Ising model on the simple cubic lattice, with J₁, J₃ and Y

The infinite simple cubic lattice consists of the integer points (x, y, z), with metric R² = x² + y² + z². Each site has a spin σ = ±1, and H = Σ J σᵢσⱼ + Σ Y σᵢσⱼσₖσₗ, counting each pair once, with couplings labelled by symmetry class. Y acts on every image of the tetrahedron (0,0,0), (1,0,0), (1,1,0), (0,0,1) (24 per site).

class | R² | example | pairs per site
1 | 1 | (0,0,0) to (1,0,0) | 3
3 | 3 | (0,0,0) to (1,1,1) | 4

Bound the ground-state energy per site, E₀, for (J₁, J₃, Y) = (−4, 1, 1), (−2, −1, 1), (−10, −1, 1) and (5, 2, 1).

With spatial averages C = ⟨σᵢσⱼ⟩ and U = ⟨σᵢσⱼσₖσₗ⟩, the energy per site is E = 3J₁C₁ + 4J₃C₃ + 24YU. An inequality that holds in every state of a small cluster can be averaged over all the cluster's symmetry images. That makes it a linear constraint on these moments in any configuration, periodic or not. Below, a, b, c, … are the values on a cluster's sites, in order, and brackets give the classes of their pairs. Each step adds a constraint that the last optimum violates, and minimizes E again. The steps were picked from a wider search, with the final certificate known.

For (−4, 1, 1), E = −12C₁ + 4C₃ + 24U. Term by term, E ≥ −40 at the moments (C₁, C₃, U) = (1, −1, −1).
On the tetrahedron a (1,1,0), b (1,0,0), c (0,0,0), d (0,0,1) [ab, bc, cd in class 1; da in 3], one of a = b, b = c, c = d, d ≠ a must fail. Their failure rates obey 3(1 − C₁)/2 + (1 + C₃)/2 ≥ 1, or L₁ = 2 − 3C₁ + C₃ ≥ 0. It was −2 at the last optimum; now linear programming gives E ≥ −32 at (1, 1, −1).
On the tetrahedron a (0,0,0), b (1,0,0), c (1,1,0), d (0,0,1), add these lines, whose means follow the arrows:
  −(ad + bc) → −2C₁
  abcd → U
Over 2⁴ states the least sum is −1, so L₂ = 1 − 2C₁ + U ≥ 0. It was −2; now E ≥ −28 at (0, −1, −1).
On the sites of L₂, add:
  ab → C₁
  cd → C₃
  abcd → U
Over 2⁴ states the least sum is −1, so L₃ = 1 + C₁ + C₃ + U ≥ 0. It was −1; now E ≥ −24 at (0, 0, −1).
On a (0,0,0), b (1,0,0), c (0,1,0), d (1,1,0), e (0,0,1), add:
  ab + ac − (bd + cd) − 2ae → −2C₁
  2de → 2C₃
  4bc − (be + ce) − 2ad → 0, in a further class 2, with R² = 2
  5(abde + acde) → 10U
Over 2⁵ states the least sum is −6, so L₄ = 3 − C₁ + C₃ + 5U ≥ 0. It was −2; now E ≥ −16 at (1/3, −1, −1/3).
The certificate is E + 16 = 4L₂ + 4L₄, in which no term is negative. From above, a search of periodic cells suggests σ = −1 only where z ≡ 0 mod 2 (2-site cell). Per cell 2 of 6 and 8 of 8 pairs are antiparallel, which matches the optimum, so E₀ = −16.
Relative to the ordering energy (a uniformly random configuration’s energy minus this one’s), 16, the gap went 150%, 100%, 75%, 50%, 0, and dropping one constraint reopens it to 40% (L₂) or 50% (L₄). For general couplings the multipliers are (−5J₁ − 8Y)/3 on L₂, (J₁ + 16Y)/3 on L₄ and (12J₃ − J₁ − 16Y)/3 on (1 + C₃). Varying J₃ alone, the proof holds for J₃ ≥ 1.

For (−2, −1, 1), E = −6C₁ − 4C₃ + 24U. With L₁ to L₄, E ≥ −70/3 at (1/9, 1, −7/9).
On the sites of L₂, add:
  −ab → −C₁
  −cd → −C₃
  abcd → U
Over 2⁴ states the least sum is −1, so L₅ = 1 − C₁ − C₃ + U ≥ 0. It was −8/9; now E ≥ −22 at (−1, 1, −1).
On the sites of L₄, add:
  2ae + bd + cd − (ab + ac) → 2C₁
  −2de → −2C₃
  4bc − (be + ce) − 2ad → 0, in class 2
  5(abde + acde) → 10U
Over 2⁵ states the least sum is −6, so L₆ = 3 + C₁ − C₃ + 5U ≥ 0. It was −4; now E ≥ −82/5 at (1/5, 1/5, −3/5).
On a (0,0,0), b (1,0,0), c (0,1,0), d (1,1,0), e (0,0,1), f (1,0,1), add:
  abcf + abde + acde + acef + bcdf + bdef → 6U
Over 2⁶ states the least sum is −2, so L₇ = 1 + 3U ≥ 0. It was −4/5; now E ≥ −34/3 at (1/3, 1/3, −1/3).
On a (0,0,0), b (1,0,0), c (0,1,0), d (1,1,0), e (0,0,1), f (1,0,1), g (0,1,1), add:
  −3(bd + bf + cd + cg + ef + eg) − 4(ab + ac + ae) → −30C₁
  −6(bg + cf + de) → −18C₃
  2(ad + af + ag) − 2(bc + be + ce) → 0, in class 2
  6(bcdf + bcdg + bdef + befg + cdeg + cefg) + 5(abcf + abcg + abde + abeg + acde + acef) → 66U
Over 2⁷ states the least sum is −30, so L₈ = 5 − 5C₁ − 3C₃ + 11U ≥ 0. It was −4/3; now E ≥ −10 at (−1/3, 1, −1/3).
The certificate is E + 10 = (18/5)L₇ + (6/5)L₈ + (2/5)(1 − C₃). Take σ = −1 only where y + z ≡ 0 mod 2 (2-site cell). Per cell 4 of 6 and 0 of 8 pairs are antiparallel, which matches the optimum, so E₀ = −10.
Relative to the ordering energy, 10, the gap went 133%, 120%, 64%, 13%, 0, and dropping one constraint reopens it to 24% (L₇) or 13% (L₈). The simpler choice of σ = +1 everywhere has moments (1, 1, 1), so the certificate's nonzero terms are L₇ = 4 and L₈ = 8, and it lies (18/5)·4 + (6/5)·8 = 24 above the lower bound.

For (−10, −1, 1), E = −30C₁ − 4C₃ + 24U. With L₁ to L₈, E ≥ −18 at (3/7, 3/7, −1/7).
On the cube a (0,0,0), b (1,0,0), c (0,1,0), d (1,1,0), e (0,0,1), f (1,0,1), g (0,1,1), k (1,1,1), add:
  −(ab + ac + ae + bd + bf + cd + cg + dk + ef + eg + fk + gk) → −12C₁
  −(ak + bg + cf + de) → −4C₃
  abcf + abcg + abde + abdk + abeg + abfk + acde + acdk + acef + acgk + aefk + aegk + bcdf + bcdg + bdef + bdgk + befg + bfgk + cdeg + cdfk + cefg + cfgk + defk + degk → 24U
Over 2⁸ states the least sum is −8, so L₉ = 2 − 3C₁ − C₃ + 6U ≥ 0. It was −4/7; now E ≥ −17 at (1/2, 1/2, 0).
The certificate is E + 17 = (45/4)L₂ + (9/4)L₅ + (7/4)L₉. Take σ = −1 only at (0,0,0), with periods (2,0,0), (0,2,0), (0,0,2) (8-site cell). Per cell 6 of 24 and 8 of 32 pairs are antiparallel, which matches the optimum, so E₀ = −17.
Relative to the ordering energy, 17, the gap went 5.9%, 0, and dropping one constraint reopens it to 29% (L₂), 5.9% (L₅) or 5.9% (L₉). As C₃ = 1/2 + (3/8)L₂ − (9/8)L₅ + (1/8)L₉, any configuration within ε of E₀ has 1/2 − (1/2)ε ≤ C₃ ≤ 1/2 + (1/14)ε.

For (5, 2, 1), E = 15C₁ + 8C₃ + 24U. With L₁ to L₉, E ≥ −61/3 at (−1, 1/3, −1/3).
On the sites of L₂, add:
  ad + bc → 2C₁
  abcd → U
Over 2⁴ states the least sum is −1, so L₁₀ = 1 + 2C₁ + U ≥ 0. It was −4/3; now E ≥ −47/3 at (−1/3, −1/3, −1/3).
On the sites of L₈, add:
  5(bd + bf + cd + cg + ef + eg) + 4(ab + ac + ae) → 42C₁
  2(bg + cf + de) → 6C₃
  2(ad + af + ag) − 2(bc + be + ce) → 0, in class 2
  6(bcdf + bcdg + bdef + befg + cdeg + cefg) + 5(abcf + abcg + abde + abeg + acde + acef) → 66U
Over 2⁷ states the least sum is −30, so L₁₁ = 5 + 7C₁ + C₃ + 11U ≥ 0. It was −4/3; now E ≥ −127/9 at (−1/9, −5/9, −1/3).
On the sites of L₉, add:
  ab + ac + ae + bd + bf + cd + cg + dk + ef + eg + fk + gk → 12C₁
  ak + bg + cf + de → 4C₃
  abcf + abcg + abde + abdk + abeg + abfk + acde + acdk + acef + acgk + aefk + aegk + bcdf + bcdg + bdef + bdgk + befg + bfgk + cdeg + cdfk + cefg + cfgk + defk + degk → 24U
Over 2⁸ states the least sum is −8, so L₁₂ = 2 + 3C₁ + C₃ + 6U ≥ 0. It was −8/9; now E ≥ −23/2 at (−1/2, −1/2, 0).
The certificate is E + 23/2 = (39/8)L₃ + (3/8)L₁₀ + (25/8)L₁₂. Take σ = +1 only at (0,0,0), (1,1,0), (1,0,1), with periods (2,0,0), (0,2,0), (0,0,2) (8-site cell). Per cell 18 of 24 and 24 of 32 pairs are antiparallel, which matches the optimum, so E₀ = −23/2.
Relative to the ordering energy, 23/2, the gap went 77%, 36%, 23%, 0, and dropping one constraint reopens it to 19% (L₃), 2.6% (L₁₀) or 23% (L₁₂). For general couplings the multipliers are (3J₁ + 36J₃ − 48Y)/8 on L₃, (15J₁ − 12J₃ − 48Y)/8 on L₁₀ and (48Y − 3J₁ − 4J₃)/8 on L₁₂. Varying J₃ alone, the proof holds for 11/12 ≤ J₃ ≤ 9/4. Below 11/12 the structure is beaten by σ = −1 only where y + z ≡ 0 mod 2 (2-site cell), with moments (−1/3, 1, −1/3). Above 9/4 it is beaten by σ = −1 only where z ≡ 0 mod 2 (2-site cell), with moments (1/3, −1, −1/3).

The searches whose results were kept took 0.5 s, with candidate clusters and inequalities already listed.